Cutting a C₁₂H₁₂ hydrocarbon with one pentagon into fragments: lower bounds in the Hubbard model

The molecule is C₁₂H₁₂, with the SMILES C=CC=CC(=C)C=C1C=CC=C1. Its 12 carbons, numbered in that order, have one π orbital each, and the 12 bonds are 1–2–3–4–5–6, 7–8–9–10–11–12, 5–7 and 8–12. The Hamiltonian is H = −t Σ hᵢⱼ + U Σ nᵢ↑nᵢ↓, where hᵢⱼ = Σσ (c†ᵢσ cⱼσ + h.c.) hops along a bond. Here t = 1 and U = 4, so energies are in units of t.

We bound E₀, the lowest energy of this finite lattice model with 12 π electrons, using interacting pieces of at most five atoms.

Bounds are rounded outwards (lower ones down, upper ones up). Gaps and percentages come from the printed numbers.

From above, the best determinant found, which breaks spin symmetry with |n↑ − n↓| up to 0.89, gives −5.241 and a Lanczos vector of spin 0 over 853,776 determinants gives E₀ ≤ −6.728, with a hopping energy of −11.4. For a lower bound, put xᵢ = nᵢ − 1 and qᵢ = xᵢ²/2. Since Σxᵢ = 0, the on-site terms equal 4Σqᵢ, and any multiple μΣxᵢ can be subtracted. If H is cut into pieces, E₀ is at least the sum of their lowest eigenvalues, each taken over all electron numbers N and spins S (Anderson's bound).

Start with the pentagons with linking pieces. A linking piece is a bond that those rings miss, with its neighbours if that makes at most six. Each term is shared equally among those of the six pieces that contain it. Here μ = 0.

piece | how many | N, S | energy ≥
−h₁₂ − (1/2)h₂₃ − (1/3)h₃₄ + 4q₁ + 2q₂ + (4/3)q₃ + q₄ | 1 | 4, 0 | −1.437
−(1/2)h₂₃ − (1/3)(h₃₄ + h₄₅) + 2q₂ + (4/3)q₃ + q₄ + q₅ | 1 | 4, 0 | −0.894
−(1/3)(h₃₄ + h₄₅ + h₅₇) − (1/2)h₅₆ + (4/3)(q₃ + q₇) + q₄ + q₅ + 2q₆ | 1 | 5, 1/2 | −1.007
−(1/3)(h₄₅ + h₅₇) − (1/2)(h₅₆ + h₇₈) + q₄ + q₅ + 2q₆ + (4/3)(q₇ + q₈) | 1 | 5, 1/2 | −1.240
−(1/3)h₅₇ − (1/2)(h₇₈ + h₈₉ + h₈,₁₂) + q₅ + (4/3)(q₇ + q₈) + 2(q₉ + q₁₂) | 1 | 5, 1/2 | −1.188
−(1/2)(h₈₉ + h₈,₁₂) − (h₉,₁₀ + h₁₀,₁₁ + h₁₁,₁₂) + (4/3)q₈ + 2(q₉ + q₁₂) + 4(q₁₀ + q₁₁) | 1 | 5, 1/2 | −2.583

So E₀ ≥ −1.437 − 0.894 − 1.007 − 1.240 − 1.188 − 2.583 = −8.349. The pieces' ground states disagree: ⟨h₄₅⟩ is 0.63 in {3, 4, 5, 6, 7} but 1.53 in {2, 3, 4, 5} (the symmetry-averaged trial state has 0.69), and ⟨q₈⟩ is 0.065 in {8, 9, 10, 11, 12} but 0.146 in {5, 7, 8, 9, 12} (the trial state has 0.117). Moving a little of a term to the piece where it contributes the higher energy raises the sum.

The next table tunes the shares, then adds a free-electron piece that spans the whole graph (its minimum is −Σ|one-electron levels|), and then lets overlapping pieces trade terms Sᵢ·Sⱼ, xᵢxⱼ and longer hops that cancel in the sum. Each entry has its own tuned μ. A piece that lies inside a larger one is dropped.

pieces | how many | atoms in each | equal | tuned | free piece | trades | gap/hopping energy | seconds
bonds | 12 | 2 | −14.918 | −14.833 | −11.757 | −11.757 | 44% | 0.7
stars (an atom and its neighbours) | 10 | 3–4 | −9.240 | −8.052 | −8.052 | −7.949 | 11% | 0.7
connected triples | 14 | 3 | −9.793 | −8.849 | −8.783 | −8.631 | 17% | 1.5
pentagons with linking pieces | 6 | 4–5 | −8.345 | −7.168 | −7.168 | −7.053 | 2.9% | 3.5
connected sets of four | 17 | 4 | −9.663 | −7.831 | −7.831 | −7.295 | 5.0% | 4.4
bonds with all their neighbours | 10 | 4–5 | −9.025 | −7.650 | −7.650 | −7.153 | 3.7% | 3.9

For the pentagons with linking pieces, the three steps remove 73%, 0% and 7% of the equal shares' gap.

Here is a whole certificate on the pentagons with linking pieces, with the shares from the column “tuned” rounded. Here μ = −0.17. A piece's slack is its mean in the trial state less its bound.

piece | copies | N, S | energy ≥ | slack
−h₁₂ − 0.96h₂₃ − 0.4h₃₄ + 4q₁ + 3.95q₂ + 3.43q₃ − 0.39q₄ + 0.17(x₁ + x₂) + 0.07x₃ + 0.03x₄ | 1 | 3, 1/2 | −1.550 | 0.054
−0.04h₂₃ − 0.08h₃₄ − 0.02h₄₅ + 0.05q₂ + 0.27q₃ + 0.28q₄ − 0.01q₅ | 1 | 4, 0 | −0.095 | 0.013
−0.52h₃₄ − 0.81h₄₅ − 0.68h₅₆ − 0.4h₅₇ + 0.3q₃ + 4.06q₄ + 2.73q₅ + 2.74q₆ + 0.05q₇ + 0.1x₃ + 0.11(x₄ + x₆) + 0.13x₅ + 0.06x₇ | 1 | 5, 1/2 | −1.443 | 0.112
−0.17h₄₅ − 0.32h₅₆ − 0.37h₅₇ − 0.18h₇₈ + 0.05q₄ + 1.22q₅ + 1.26q₆ + 1.45q₇ + 0.07q₈ + 0.03x₄ + 0.07(x₅ + x₇) + 0.06x₆ + 0.05x₈ | 1 | 5, 1/2 | −0.635 | 0.056
−0.23h₅₇ − 0.82h₇₈ − 0.35(h₈₉ + h₈,₁₂) + 0.06q₅ + 2.5q₇ + 3.82q₈ + 0.16(q₉ + q₁₂) − 0.03x₅ + 0.04x₇ + 0.07x₈ − 0.05(x₉ + x₁₂) | 1 | 6, 0 | −1.010 | 0.175
−0.65(h₈₉ + h₈,₁₂) − (h₉,₁₀ + h₁₀,₁₁ + h₁₁,₁₂) + 0.11q₈ + 3.84(q₉ + q₁₂) + 4(q₁₀ + q₁₁) + 0.05x₈ + 0.22(x₉ + x₁₂) + 0.17(x₁₀ + x₁₁) | 1 | 6, 0 | −2.449 | 0.044

So E₀ ≥ −1.550 − 0.095 − 1.443 − 0.635 − 1.010 − 2.449 = −7.182. The slacks add up to 0.454, which is this certificate's gap, and 39% of that lies in the piece on {5, 7, 8, 9, 12}. The best entry in the table of all the cuts gives −7.053 ≤ E₀ ≤ −6.728.